Weighted Anderson clusters for the spin-(3/2, 1) Heisenberg bond-alternating chain with biquadratic exchange

Each cell n ∈ ℤ has spins aₙ and bₙ of lengths 3/2 and 1 (ħ = 1), and

H = Σₙ [aₙ·bₙ + 0.5 [bₙ·aₙ₊₁ + (aₙ·bₙ)²] + 0.25 (bₙ·aₙ₊₁)²].

Bound the ground-state energy per cell, e, by sharing each coupling among its copies in a finite cluster, equally and then optimally.

Gaps come from the printed, rounded bounds.

If the translates of K add up to H, then e is at least K's lowest level. All bounds are verified and rounded outwards. On the consecutive sites b₁, a₂, b₂, equal shares give

K = a₂·b₂ + (1/2) [b₁·a₂ + (a₂·b₂)²] + (1/4) (b₁·a₂)².

For total spin ½, with b₁ + a₂ of length ½ or 3/2, the matrix is [[5/16, −√5/4], [−√5/4, −1/8]]. The sectors of K begin at (3 − 3√41)/32 ≈ −0.507 for total spin ½ (2 multiplets), −0.455 for 3/2 (3), (51 − 5√57)/32 ≈ 0.414 for 5/2 (2) and 3.9375 for 7/2 (1). So e ≥ −0.507.

On the consecutive sites a₁, b₁, a₂, b₂ (written a₁…b₂), equal shares give

K = (1/2) (a₁·b₁ + a₂·b₂ + b₁·a₂) + (1/4) [(a₁·b₁)² + (a₂·b₂)² + (b₁·a₂)²].

The lowest sectors of K begin at −0.455 for total spin 0 (3 multiplets), −0.462 for 1 (7), −0.234 for 2 (8) and 0.008 for 3 (6). So e ≥ −0.462.

The lowest multiplet has ⟨a₁·b₁⟩ = −1.11 and ⟨a₂·b₂⟩ = −1.24; ⟨(a₁·b₁)²⟩ = 1.40 and ⟨(a₂·b₂)²⟩ = 1.95. To first order, moving part of a positive coupling to a copy with a higher mean raises the level. Optimizing and rounding gives

K = 0.5 a₁·b₁ + 0.5 a₂·b₂ + 0.5 b₁·a₂ + 0.1875 (a₁·b₁)² + 0.3125 (a₂·b₂)² + 0.25 (b₁·a₂)².

For total spin 0, with a₁ + b₁ of length ½, 3/2 or 5/2, the matrix is [[25/16, 7√2/16, √3/8], [7√2/16, −1/4, −√6/16], [√3/8, −√6/16, 45/16]]. The lowest sectors of K begin at −0.455 for total spin 0, −0.450 for 1, −0.333 for 2 and 0.010 for 3. So e ≥ −0.455.

Matrix-product states of bond dimension χ give e ≤ −0.264 (χ = 2), −0.342 (χ = 4), −0.378 (χ = 8), −0.385 (χ = 16) and −0.386 (χ = 32 to 48). For 7 of the 12 clusters tried, picked by their results, the table has the lower bound with equal shares, that level's total spin, and the bound with optimized shares. A gap is the distance to −0.386 as a fraction of that bound's depth below the infinite-temperature energy of 1.875.

cluster | spins | states | equal shares | total spin | gap | optimized | gap | time
b₁a₂b₂ | 3 | 36 | −0.507 | ½ | 5.4% | −0.507 | 5.4% | 0.01 s
a₁…b₂ | 4 | 144 | −0.462 | 1 | 3.4% | −0.455 | 3.1% | 0.01 s
b₁…b₃ | 5 | 432 | −0.446 | 0 | 2.7% | −0.436 | 2.2% | 0.09 s
a₁…b₃ | 6 | 1728 | −0.429 | 3/2 | 1.9% | −0.415 | 1.3% | 0.2 s
b₁…b₄ | 7 | 5184 | −0.424 | 3/2 | 1.7% | −0.409 | 1.0% | 0.4 s
a₁…a₄ | 7 | 6912 | −0.461 | 0 | 3.3% | −0.415 | 1.3% | 0.8 s
a₁…b₄ | 8 | 20736 | −0.425 | 0 | 1.7% | −0.408 | 0.97% | 5 s

So −0.408 ≤ e ≤ −0.386. The lower bound comes from the row a₁…b₄, by a separate certificate that is not printed. On a₁…b₃ optimizing gains 0.014. With the rest kept equal, reweighting aₙ·bₙ alone recovers 59% of the unrounded gain; bₙ·aₙ₊₁ alone, 18%; (aₙ·bₙ)² alone, 85%; (bₙ·aₙ₊₁)² alone, 22% (separate gains need not add up).

On a₁…b₄, the rounded shares below, listed from left to right, prove e ≥ −0.409. This cluster's −0.408 in the table above uses the shares before rounding. At the optimum, some state of the lowest level gives all copies of a term one mean. The means are uncertified.

term | copies' means at equal shares | new shares | common mean at the optimum | trial state
aₙ·bₙ | −1.09, −1.24, −1.18, −1.14 | 0.01, 0.39, 0.47, 0.13 | −1.169 | −1.175
bₙ·aₙ₊₁ | −1.13, −1.28, −1.20 | 0.12, 0.26, 0.12 | −1.212 | −1.215
(aₙ·bₙ)² | 1.32, 1.94, 1.70, 1.53 | 0.02, 0.2, 0.22, 0.06 | 1.635 | 1.659
(bₙ·aₙ₊₁)² | 1.91, 2.29, 2.14 | 0.06, 0.13, 0.06 | 2.202 | 2.266

Periodic rings have the uncertified energies per cell −0.4546 for 2 cells (below [−0.408, −0.386]), −0.3180 for 3 (above) and −0.4052 for 4 (inside).

With coupling J on (bₙ·aₙ₊₁)², the cluster a₁…b₂ has these rounded best shares. The upper bounds use χ ≤ 16.

J | equal-share bound | shares of aₙ·bₙ | (aₙ·bₙ)² | e ≥ | e ≤
0.125 | −0.739 | 0.5, 0.5 | 0.25, 0.25 | −0.739 | −0.687
0.375 | −0.264 | 0.15, 0.85 | 0.05, 0.45 | −0.218 | −0.118
0.5 | −0.093 | 0.1, 0.9 | 0.05, 0.45 | −0.016 | 0.120
0.75 | 0.209 | 0.1, 0.9 | 0, 0.5 | 0.335 | 0.528